Quantum free energy of scalar vibrations on the honeycomb lattice with two types of bond at T = 1/8

The infinite honeycomb lattice has sites A to F in each cell (r₁,r₂). With a bare letter meaning cell 0, the bonds of type 1 are the translates of A–B, A–F(0,−1), B–E(1,−1), C–D(−1,0), C–E and D–F; those of type 2 are the translates of A–C, B–D and E–F. Each site has one displacement u, with mass 1. Bonds have energy ½κ(u − u′)², with κ = 2 on type 1 and 1 on type 2. With ħ and Boltzmann's constant 1, bound W, the excess of the quantum over the classical free energy per mode.

Bounds are rounded outwards (lower ones down, upper ones up), and the gaps between them come from the printed numbers.

W is the mean of g = T ln(sinh y/y), y = 4√x, over the eigenvalues x = ω² of D, the matrix of force constants. As a sum of T ln(1 + x/ν²) over Matsubara frequencies ν, g(x) has derivatives of alternating sign. The largest absolute row sum of D is 10, so x ≤ 10.

Summing the squares in a row of Dᵏ gives the diagonal of D²ᵏ.
D²: 5² + 2×2² + 1² = 34; D⁴: 34² + 2×20² + 10² + 2×4² + 4×2² = 2104; D⁶: 260² + 2×178² + 92² + 2×60² + 4×30² + 16² + 2×6² + 6×4² = 150656.

For k = 0, 1, …, the moments mₖ = ⟨xᵏ⟩ begin 1, 5, 34, 260, 2104, 17600, 150656, 1312960. The means of (10 − x)xᵏ begin 5, 16, 80, 496, 3440, 25344.

A Gauss, Radau or Lobatto rule replaces the spectrum by a few weighted nodes with the same moments up to order K, fixing none, one or both ends of x's range as nodes. The others are the roots of a polynomial that is orthogonal under the weight which vanishes at those ends. The rule integrates a Hermite interpolant of g, whose remainder has one sign, so rules with a node at 0 give lower bounds and the others upper bounds.
K = 1: Lobatto gives (1/2) g(0) + (1/2) g(10), so W ≥ 0.588.
   Gauss gives g(5), so W ≤ 0.758.
K = 2: Radau gives (9/34) g(0) + (25/34) g(34/5), so W ≥ 0.679.
   Radau gives (25/34) g(16/5) + (9/34) g(10) ≈ 0.413 + 0.312, so W ≤ 0.725.
K = 3: Lobatto gives (9/50) g(0) + (16/25) g(5) + (9/50) g(10) ≈ 0 + 0.4848 + 0.2119, so W ≥ 0.696.
   Gauss, from the roots of x² − 10x + 16, gives (1/2) g(2) + (1/2) g(8) ≈ 0.2019 + 0.5122, so W ≤ 0.715.
K = 4: Radau, from the roots of 3x² − 35x + 82, gives (9/82) g(0) + 0.482436 g((35 − √241)/6) + 0.407808 g((35 + √241)/6) ≈ 0 + 0.27369 + 0.43139, so W ≥ 0.7050.
   Radau, from the roots of 3x² − 25x + 32, gives 0.40781 g((25 − √241)/6) + 0.4824359 g((25 + √241)/6) + (9/82) g(10) ≈ 0.13860 + 0.44389 + 0.12922, so W ≤ 0.7118.
K = 5: Lobatto, from the roots of x² − 10x + 19, gives (3/38) g(0) + 0.42105 g(5 − √6) + 0.421053 g(5 + √6) + (3/38) g(10) ≈ 0 + 0.2021 + 0.4123 + 0.0929, so W ≥ 0.7073.
   Gauss, from the roots of 3x³ − 45x² + 182x − 160, gives 0.31395 g((15 − √129)/3) + (16/43) g(5) + 0.313953 g((15 + √129)/3) ≈ 0.08755 + 0.28187 + 0.34105, so W ≤ 0.7105.
K = 6: Radau, from the roots of 30x³ − 531x² + 2765x − 3814, gives (243/3814) g(0) + 0.376574 g(2.1789) + 0.339761 g(6.3901) + 0.219952 g(9.1311) ≈ 0 + 0.1617 + 0.3017 + 0.2447, so W ≥ 0.7081.
   Radau, from the roots of 30x³ − 369x² + 1145x − 736, gives 0.2200 g(0.8689) + 0.33976 g(3.610) + 0.37657 g(7.821) + (243/3814) g(10) ≈ 0.0473 + 0.2072 + 0.3803 + 0.0750, so W ≤ 0.7098.

Gaps are relative to the last row's midpoint, W ≈ 0.709, and some odd K are skipped.
K | W ≥ | W ≤ | gap/W
6 | 0.7081 | 0.7098 | 0.24%
7 | 0.70858 | 0.70939 | 0.11%
8 | 0.70894 | 0.70931 | 0.052%
10 | 0.70910 | 0.70921 | 0.016%
12 | 0.709141 | 0.709174 | 0.0047%
14 | 0.709152 | 0.709164 | 0.0017%
16 | 0.7091572 | 0.7091603 | 0.00044%
18 | 0.70915841 | 0.70915940 | 0.00014%
19 | 0.70915860 | 0.70915917 | 8.0×10⁻⁵%
These rules and 20 exact moments took 0.2 s. The Wigner–Kirkwood series begins 5/3 − 272/45 + 26624/567 − 2154496/4725 ≈ −413.4, with growing terms. Over a range of T, K = 8 gives:
T | W ≥ | W ≤
1/2 | 0.351269 | 0.351270
1/4 | 0.538762 | 0.538775
1/8 | 0.70894 | 0.70931
1/16 | 0.8354 | 0.8370
1/32 | 0.9195 | 0.9225

Doubling the mass of every D changes the moments to 1, 55/12, 235/8, 10255/48, 52843/32, …, and K = 19 then gives 0.66573382 ≤ W′ ≤ 0.66573435. The reduced isotopic partition-function ratio r per D has ln r = 6(W − W′)/T, so 2.084364 ≤ ln r ≤ 2.084417, where Bigeleisen and Mayer's first-order formula gives 6.67.